The Ising ferromagnet in a field on a three-dimensional net with coordination 7, from its Lee–Yang zeros

The infinite net has sites A and B in each cell (r₁,r₂,r₃). The bonds are A–A(0,1,0), A–B, A–B(1,0,0), A–B(0,−1,0), A–B(0,0,−1), A–B(0,−1,−1), B–B(1,0,0) and their translates, where a bare letter means cell 0. Relative to all spins up, each bond of unlike spins has weight u = e^(−2βJ) = 3/4, and each down spin z = e^(−2βh) = 1/3. Bound p = lim (ln Z)/N per site.

Bounds, including that on the zeros' angle, are rounded outwards (lower ones down, upper ones up). Gaps come from the printed numbers.

By Lee and Yang all zeros lie at z = e^(iθ), so p is the mean of g(x) = ½ ln(4/9 + (1/3)x) over x = 2 − 2cos θ in [0, 4], and g's derivatives alternate in sign. The cluster expansion p = Σ bₖzᵏ gives cₖ = ⟨cos kθ⟩ = −k bₖ, and then ⟨x⟩ = 2 − 2c₁, ⟨x²⟩ = 6 − 8c₁ + 2c₂, and so on.

A cell has two sites of coordination 7, seven bonds, three triangles and three four-rings. Expanding the density of down spins on Weitz's tree of self-avoiding walks gives:
b₁ = u⁷, so c₁ ≈ −0.1335
b₂ = (7/2)u¹² − 4u¹⁴, so c₂ ≈ −0.07919
b₃ = (3/2)u¹⁵ + (33/2)u¹⁷ − (89/2)u¹⁹ + (161/6)u²¹, so c₃ ≈ −0.05921
b₄ = u¹⁸ + 19u²⁰ + 66u²² − (1631/4)u²⁴ + 547u²⁶ − (451/2)u²⁸, so c₄ ≈ −0.04651
b₅ = (1/2)u²¹ + 24u²³ + (325/2)u²⁵ + (15/2)u²⁷ − 3164u²⁹ + (15337/2)u³¹ − 6849u³³ + (10751/5)u³⁵, so c₅ ≈ −0.03799
b₆ = (59/2)u²⁶ + 322u²⁸ + (3417/4)u³⁰ − 3870u³² − (74181/4)u³⁴ + (519805/6)u³⁶ − (523081/4)u³⁸ + 87571u⁴⁰ − (266707/12)u⁴², so c₆ ≈ −0.03199

For k = 0, 1, …, the moments mₖ = ⟨xᵏ⟩ begin 1, 18571/8192, then about 6.90949, 23.1726, 81.3698, 293.532. The means of (4 − x)xᵏ begin 14197/8192, then about 2.15838, 4.46531, 11.3207, 31.9473. These means, and the rules and series below, use the unrounded cₖ.

A Gauss, Radau or Lobatto rule replaces the spectrum by a few weighted nodes with the same moments up to order K, fixing none, one or both ends of x's range as nodes. The others are the roots of a polynomial that is orthogonal under the weight which vanishes at those ends. The rule integrates a Hermite interpolant of g, whose remainder has one sign, so rules with a node at 0 give lower bounds and the others upper bounds.
K = 1: Lobatto gives 0.4333 g(0) + 0.5667 g(4) ≈ −0.176 + 0.163, so p ≥ −0.013.
   Gauss gives g(2.267), so p ≤ 0.092.
K = 2: Radau gives 0.2562 g(0) + 0.74378 g(3.0479) ≈ −0.1039 + 0.1408, so p ≥ 0.036.
   Radau gives 0.6291 g(1.245) + 0.3709 g(4) ≈ −0.0476 + 0.1067, so p ≤ 0.060.
K = 3: Lobatto gives 0.172436 g(0) + 0.540235 g(2.0688) + 0.287329 g(4) ≈ −0.06992 + 0.03398 + 0.08266, so p ≥ 0.0467.
   Gauss, from the roots of x² − 4.24158x + 2.70603, gives 0.4454 g(0.7822) + 0.55460 g(3.4593) ≈ −0.07779 + 0.12991, so p ≤ 0.0522.
K = 4: Radau, from the roots of x² − 5.083x + 5.271, gives 0.1247 g(0) + 0.41827 g(1.4514) + 0.4570 g(3.632) ≈ −0.05056 − 0.01557 + 0.11513, so p ≥ 0.0490.
   Radau, from the roots of x² − 3.24079x + 1.45961, gives 0.33745 g(0.54055) + 0.435183 g(2.70024) + 0.227364 g(4) ≈ −0.07940 + 0.06442 + 0.06541, so p ≤ 0.0505.

Gaps are relative to the last row's midpoint, p ≈ 0.0498.
K | p ≥ | p ≤ | gap/p
5 | 0.04959 | 0.04998 | 0.78%
6 | 0.04974 | 0.04986 | 0.24%
7 | 0.049791 | 0.049824 | 0.066%
These rules and 7 exact moments took 3 s. Up to K = 1 the lower rules don't beat the trivial p ≥ 0. The cluster expansion begins with about 0.044495 + 0.0043995 + 0.00073100 + 0.00014356 ≈ 0.04977. Over a range of z, until the bounds grow wide, K = 7 gives:
z | p ≥ | p ≤
1/10 | 0.013765 | 0.013766
1/4 | 0.036206 | 0.036210
1/3 | 0.049791 | 0.049824
1/2 | 0.07977 | 0.08051
3/4 | 0.127 | 0.144

The magnetization is M = ⟨(8/9)/(4/9 + (1/3)x)⟩. That function's derivatives have the opposite signs, so the K = 7 rules swap sides and give 0.88722 ≤ M ≤ 0.88773. The lowest node of the upper rule for p, x = 0.249, proves that zeros come within 0.505 radians of z = 1.